Combining N-representability conditions on a budget: two Ge–Se σ bonds and one lone pair of the molecule [GeH3][Se][GeH3] with its Ge1–Se and Se–Ge3 bonds stretched to 5.80 Å

The molecule Ge₂H₆Se (SMILES [GeH3][Se][GeH3], with its heavy atoms numbered from the left), with its Ge1–Se and Se–Ge3 bonds stretched from 2.33 to 5.80 Å. Its heavy atoms lie in the xz plane. We keep 6 electrons in 9 localized RHF/def2-SVP orbitals, and freeze the other 98. Filled in the mean field: 1 = py(Se), 2 = σ(Ge1–Se), 3 = σ(Se–Ge3). Empty: 4 = σ*(Ge1–Se), 5 = σ*(Se–Ge3), 6 = outer py(Se), 7 = outer dxy(Se), 8 = outer d(Se), 9 = outer dyz(Se). Outer orbitals lie beyond the valence shells.

H = Σ h_pq E_pq + ½ Σ (pq|rs)(E_pq E_rs − δ_qr E_ps), where E_pq = a_p†a_q + b_p†b_q, and a and b annihilate up and down electrons. Our bounds are for this finite model, defined by these rounded integrals, with h_pq = h_qp, (pq|rs) = (qp|rs) = (rs|pq) and all others zero. Repulsion integrals under 10 were replaced by their mean field. All energies are in millihartree.
h11 = −1718, h22 = −1344, h33 = −1344, h44 = −1113, h55 = −1113, h66 = −904, h77 = −1045, h88 = −1044, h99 = −1033, h16 = 234, h19 = −81, h24 = 434, h35 = −434, h48 = 1, h58 = −1, h69 = −8
(11|11) = 422, (11|22) = 256, (11|33) = 256, (11|44) = 202, (11|55) = 202, (11|66) = 386, (11|77) = 415, (11|88) = 427, (11|99) = 413, (22|22) = 255, (22|33) = 184, (22|44) = 238, (22|55) = 150, (22|66) = 243, (22|77) = 269, (22|88) = 266, (22|99) = 267, (33|33) = 255, (33|44) = 150, (33|55) = 238, (33|66) = 243, (33|77) = 269, (33|88) = 266, (33|99) = 267, (44|44) = 253, (44|55) = 124, (44|66) = 193, (44|77) = 211, (44|88) = 209, (44|99) = 210, (55|55) = 253, (55|66) = 193, (55|77) = 211, (55|88) = 209, (55|99) = 210, (66|66) = 370, (66|77) = 378, (66|88) = 387, (66|99) = 376, (77|77) = 449, (77|88) = 417, (77|99) = 404, (88|88) = 449, (88|99) = 415, (99|99) = 444
(12|12) = 14, (13|13) = 14, (16|16) = 66, (17|17) = 71, (18|18) = 91, (19|19) = 70, (24|24) = 128, (27|27) = 23, (28|28) = 17, (29|29) = 22, (35|35) = 128, (37|37) = 23, (38|38) = 17, (39|39) = 22, (47|47) = 16, (48|48) = 12, (49|49) = 15, (57|57) = 16, (58|58) = 12, (59|59) = 15, (67|67) = 17, (68|68) = 20, (69|69) = 16, (78|78) = 16, (79|79) = 22, (89|89) = 16
(11|16) = −81, (11|19) = 21, (11|24) = −127, (11|35) = 127, (22|16) = −38, (22|19) = 15, (22|24) = −33, (22|35) = 79, (22|79) = −11, (33|16) = −38, (33|19) = 15, (33|24) = −79, (33|35) = 33, (33|79) = 11, (44|16) = −27, (44|19) = 12, (44|24) = 22, (44|35) = 57, (55|16) = −27, (55|19) = 12, (55|24) = −57, (55|35) = −22, (66|16) = −73, (66|19) = 12, (66|24) = −116, (66|35) = 116, (66|69) = 10, (77|16) = −80, (77|19) = 21, (77|23) = −10, (77|24) = −137, (77|35) = 137, (88|16) = −82, (88|19) = 21, (88|24) = −135, (88|35) = 135, (99|16) = −77, (99|19) = 28, (99|23) = 10, (99|24) = −136, (99|35) = 136, (99|69) = 10
(12|14) = −11, (13|15) = 11, (16|24) = 33, (16|35) = −33, (17|67) = −15, (18|27) = −27, (18|29) = 26, (18|37) = 27, (18|39) = 26, (18|47) = 23, (18|49) = −22, (18|57) = 23, (18|59) = 22, (18|68) = −18, (19|69) = −13, (24|35) = −52, (27|29) = −16, (27|37) = −17, (27|39) = −11, (27|47) = −19, (27|49) = 14, (27|57) = −14, (28|48) = −14, (29|37) = 11, (29|39) = 16, (29|47) = 14, (29|49) = −18, (29|59) = 13, (37|39) = 16, (37|47) = 14, (37|57) = 19, (37|59) = 14, (38|58) = 14, (39|49) = −13, (39|57) = 14, (39|59) = 18, (47|49) = −11, (47|57) = 12, (49|59) = −11, (57|59) = 11

What is the best lower bound on the energy E of the lowest singlet that we can find, if the conditions that we add to P, Q and G may cost 8000 in all? The variational 2-RDM (two-electron reduced density matrix) lower bound, or bootstrap, is a semidefinite program. Its unknowns are the one- and two-body moments (expectation values), and it minimizes ⟨H⟩ under conditions that the true state meets. The moments that it finds, the minimizer, need not be those of any state. They can be taken real, and averaged over spin rotations and the changes of orbitals' signs that leave H unchanged. We start with the sum rules ⟨N⟩ = 6, ⟨E_pq N⟩ = 6⟨E_pq⟩ and ⟨S²⟩ = 0, and with ⟨O†O⟩ ≥ 0 for every O that removes two electrons (the P condition), adds two (Q) or moves one (G).

For orbital 1, say, α1 = a1†a1, β1 = b1†b1, α1′ = 1 − α1, n1 = E11, m1 = 2 − n1, S1 is its spin, and z1, s1 and d1 project on zero, single and double occupation. A configuration lists the number of electrons in each orbital. The upper bound comes from a trial state, here the lowest singlet eigenvector, at −5335.946. Its main configurations, with their weights rounded down, are 222000000 50.1%, 202200000 18.8%, 220020000 18.8%, 200220000 7.4%, 212100000 1.1%, 221010000 1.1%. Numbers are computed in floating point unless they are called proved. Proved bounds are rounded outwards. Unproved energies and gains can be off by 1 in their last digit, as we round them so that they add up. Working uses the printed numbers, an expectation value given without working uses the unrounded moments, and a 0 may be a small number rounded.

P, Q and G give −5348.793, which leaves a gap of 12.847. We show a few of the moments, rounded, in units of 10⁻⁴. We mostly pick ones that differ a lot from the trial state's, or that a test below depends on.
moment | meaning | trial state | minimizer
d8 | outer d(Se) doubly occupied | 34 | 54
m1 | holes in py(Se) | 247 | 3543
m3 | holes in σ(Se–Ge3) | 5603 | 5197
z2 | σ(Ge1–Se) empty | 2707 | 2299
z3 | σ(Se–Ge3) empty | 2707 | 2299
S1·S4 | spin correlation of py(Se) and σ*(Ge1–Se) | 0 | −1324
E42 | an electron from σ(Ge1–Se) to σ*(Ge1–Se) | 557 | −375
Against the trial state, the minimizer changes the terms of H that move no electrons by +25.06. Among the others, it saves most on moving an electron from σ(Ge1–Se) to σ*(Ge1–Se) (−33.92), then an electron from σ(Se–Ge3) to σ*(Se–Ge3) (−33.92), then two electrons from σ(Ge1–Se) and σ(Se–Ge3) to σ*(Ge1–Se) and σ*(Se–Ge3) (−19.01).
With K = n4 + n5 + n6 + n7 + n8 + n9 electrons excited, ⟨K(K − 1)⟩/⟨K⟩ would be 1 for double excitations alone. It is 1.58 in the trial state and 1.97 in the minimizer, whose excitations come in larger bunches.

Erdahl's T1 condition is ⟨O†O + OO†⟩ ≥ 0 for any sum O of products of three annihilators. The three-body terms cancel. T2 is like T1, but for products of a creator followed by two annihilators. The negative eigenvalues of the whole T1 matrix, over spin orbitals, add up to −8993 in those units, with most weight on products of the orbitals 234 (9%), 235 (9%), 245 (5%) and 345 (5%). Those of T2 add up to −54230, led by 4†35 (4%), 5†24 (4%), 2†14 (4%) and 3†15 (4%).

To find the numbered tests, we scan thousands of simple inequalities at the minimizer, and pick a few that it breaks, favouring short ones with a large estimated gain.

(1) X = n5 + n7 − m3, the electrons in σ(Se–Ge3), σ*(Se–Ge3) and outer dxy(Se) less 2, takes integer values, so X² ≥ X.
⟨X⟩ = ⟨n5 + n7 − m3⟩ = 6780 + 106 − 5197 = 1689
⟨X²⟩ = ⟨m3 + n5 + n7 + 2 z3 + 2 d5 + 2 d7 − 2 m3n5 − 2 m3n7 + 2 n5n7⟩ = 5197 + 6780 + 106 + 2(2299) + 2(2624) + 2(53) − 2(10286) − 2(156) + 2(53) = 1257
⟨½X(X − 1)⟩ = ½(1257) − ½(1689) = −216, which is impossible. The trial state gives 35.

(2) X = α5 + β5 + α9 − α3′ − β3′ takes integer values, so X(X − 1) ≥ 0.
⟨½X(X − 1)⟩ = ⟨α3′ + β3′ + α3′β3′ − α3′α5 − β3′α5 − α3′β5 − β3′β5 − α3′α9 − β3′α9 + α5β5 + α5α9 + β5α9⟩ = 2598 + 2598 + 2299 − 2598 − 2545 − 2545 − 2598 − 41 − 36 + 2624 + 16 + 12 = −216, which is impossible. The trial state gives 18.5.

(3) X = α4 + β4 + α7 − α2′ − β2′ takes integer values, so X(X − 1) ≥ 0.
⟨½X(X − 1)⟩ = ⟨α2′ + β2′ + α2′β2′ − α2′α4 − β2′α4 − α2′β4 − β2′β4 − α2′α7 − β2′α7 + α4β4 + α4α7 + β4α7⟩ = 2598 + 2598 + 2299 − 2598 − 2545 − 2545 − 2598 − 41 − 37 + 2624 + 15 + 12 = −218, which is impossible. The trial state gives 17.8.

(4) W = 2 S1·S8 − S3·S8 vanishes unless outer d(Se) has an unpaired electron. If only orbital 1 has one too, W ≥ −3/2, and if only 3 has, W ≥ −¼. If both have, W is ¼ in the quartet and −¼ ± ½√7 in the doublets. So, rounding down, W ≥ −(13/8) s8.
⟨(13/8) s8 + 2 S1·S8 − S3·S8⟩ = (13/8)(7) + 2(−42) − 15 ≈ −88, which is impossible. The trial state gives 4.

T2′ extends T2 by letting each of its two squares add its own single annihilators, on any of the same orbitals, to O. Braces limit O to some orbitals. Three sets in braces give the orbitals for each of O's three factors. Doublet or quartet limits O to that spin. We can ask that a few orbitals have a positive reduced density matrix, with only the electron numbers and spins that the other orbitals can complete. Its higher moments are new unknowns, shared with any other condition on those orbitals.
A condition's cost is its number of Lagrange multipliers: one for an equation or inequality, and r(r + 1)/2 for each spin block with r rows, which makes 10044 for P, Q and G. Its least eigenvalue is that of its matrix at the current minimizer, in the moments' units, with a row for each distinct product of operators. Its gain is the rise in the bound when we add it and solve again. A density matrix has a row for each allowed state. Higher moments are chosen to make the least eigenvalue as large as possible, even where kept conditions share them.
These are the candidates, each tried on its own. Some come from the tests. The others are of types drawn at random, with any orbitals picked from many choices for a large estimated gain, at this minimizer or at the one with another candidate added.
condition | cost | least eigenvalue | gain
(a) (1) alone | 1 | – | 0.511
(b) (4) alone | 1 | – | 0.264
(c) T2′ on {1,2,4} | 606 | −603 | 1.438
(d) density matrix of {1,2,3,4} | 902 | −16 | 2.638
(e) T2 on {2,3,4,5}†{2,3,5}{2,3,4,5} | 2130 | −845 | 3.803
(f) doublet T2 on {1,7,9}†{2,4,5,9}{2,4,7,9} | 2415 | −459 | 1.592
(g) T1 on {1,2,3,4,5,9} | 2695 | −368 | 3.190
(h) quartet T2 on {3,4,5,7,9}†{2,4,5,7,9}{3,4,5,7,9} | 2850 | −446 | 3.215

Do the gains add? We try some pairs.
conditions | cost | sum of their gains | gain together
(a) and (b) | 2 | 0.775 | 0.812
(a) and (c) | 607 | 1.949 | 1.899
(a) and (g) | 2696 | 3.701 | 3.190
(b) and (d) | 903 | 2.902 | 2.967
(b) and (f) | 2416 | 1.856 | 1.849
(b) and (g) | 2696 | 3.454 | 3.574
(b) and (h) | 2851 | 3.479 | 3.403
(c) and (f) | 3021 | 3.030 | 1.972
(e) and (g) | 4825 | 6.993 | 5.037
(e) and (h) | 4980 | 7.018 | 5.502
(f) and (g) | 5110 | 4.782 | 3.901
(f) and (h) | 5265 | 4.807 | 3.888
Of these pairs, (e) and (g) overlap most, by 1.956. (b) and (g) help each other most, by 0.120.

These are all the combinations that fit the budget and leave no room for another candidate.
conditions | cost | sum of their gains | gain together
(a), (b), (c), (d), (e) and (f) | 6055 | 10.246 | 5.748
(a), (b), (c), (d), (e) and (g) | 6335 | 11.844 | 5.696
(a), (b), (c), (d), (e) and (h) | 6490 | 11.869 | 6.826
(a), (b), (c), (d), (f) and (g) | 6620 | 9.633 | 5.422
(a), (b), (c), (d), (f) and (h) | 6775 | 9.658 | 5.713
(a), (b), (c), (d), (g) and (h) | 7055 | 11.256 | 6.575
(a), (b), (c), (e), (f) and (g) | 7848 | 10.798 | 6.020
(a), (b), (e), (f) and (h) | 7397 | 9.385 | 6.400
(a), (b), (e), (g) and (h) | 7677 | 10.983 | 6.964
(a), (b), (f), (g) and (h) | 7962 | 8.772 | 5.606
We keep (a), (b), (e), (g) and (h). Adding up the separate gains would have chosen (a), (b), (c), (d), (e) and (h), and lost 0.138.

The gap is now 5.883. What is still wrong with the minimizer?
moment | meaning | trial state | minimizer
d8 | outer d(Se) doubly occupied | 34 | 41
m1 | holes in py(Se) | 247 | 1645
S1·S5 | spin correlation of py(Se) and σ*(Se–Ge3) | 0 | −436
S1·S8 | spin correlation of py(Se) and outer d(Se) | −25 | −46
E53 | an electron from σ(Se–Ge3) to σ*(Se–Ge3) | −557 | −66
Against the trial state, the minimizer changes the terms of H that move no electrons by +5.15. Among the others, it saves most on moving an electron from σ(Se–Ge3) to σ*(Se–Ge3) (−15.79), then an electron from σ(Ge1–Se) to σ*(Ge1–Se) (−9.47), then two electrons from σ(Ge1–Se) and σ(Se–Ge3) to σ*(Ge1–Se) and σ*(Se–Ge3) (−5.26).

The negative eigenvalues of T1 add up to −371, led by 345 (7%), 127 (5%), 137 (5%) and 355 (4%). Those of T2 add up to −4810, led by 4†24 (4%), 2†24 (4%), 2†14 (3%) and 2†44 (3%).

(5) W = 2 S1·S8 − S2·S8 vanishes unless outer d(Se) has an unpaired electron. If only orbital 1 has one too, W ≥ −3/2, and if only 2 has, W ≥ −¼. If both have, W is ¼ in the quartet and −¼ ± ½√7 in the doublets. So, rounding down, W ≥ −(13/8) s8.
⟨(13/8) s8 + 2 S1·S8 − S2·S8⟩ = (13/8)(45) + 2(−46) − 20 ≈ −39, which is impossible. The trial state gives 4.

(6) Let T = S1 + S6 + S8, the spin of py(Se), outer py(Se) and outer d(Se), and X = s1 − s6 − s8. If just 1 is singly occupied, X = 1 and a spin is left over, so T² ≥ ¾. Otherwise X ≤ 0. So T² ≥ ¾X.
⟨T² − ¾X⟩ = ⟨(3/2) s6 + (3/2) s8 + 2 S1·S6 + 2 S1·S8 + 2 S6·S8⟩ = (3/2)(19) + (3/2)(45) + 2(−16) + 2(−46) + 2(0) = −28, which is impossible. The trial state gives 0.2.

Leaving out each addition in turn would lose 0.000, 0.237, 1.556, 0.882 and 1.669. So (1) could now be dropped. For comparison, P, Q and G would leave 9.151 with all of T1 at a cost of 32490, or 1.070 with all of T2′ at a cost of 332028.

For the conditions that we kept, the Lagrange multipliers write H as a constant plus terms with nonnegative expectation values (a sum-of-squares certificate, too long to print). Rounding them and the trial state, checking in exact arithmetic and rounding the result outwards proves −5341.830 ≤ E ≤ −5335.946.
Evaluating the certificate in the trial state shows where the remaining gap is, rounded so as to add up: 1.101 in P, 0.093 in Q, 1.503 in G, 0.019 in (4), 0.705 in T2 on {2,3,4,5}†{2,3,5}{2,3,4,5}, 0.713 in T1 on {1,2,3,4,5,9} and 1.749 in quartet T2 on {3,4,5,7,9}†{2,4,5,7,9}{3,4,5,7,9}. The other condition has under 0.001.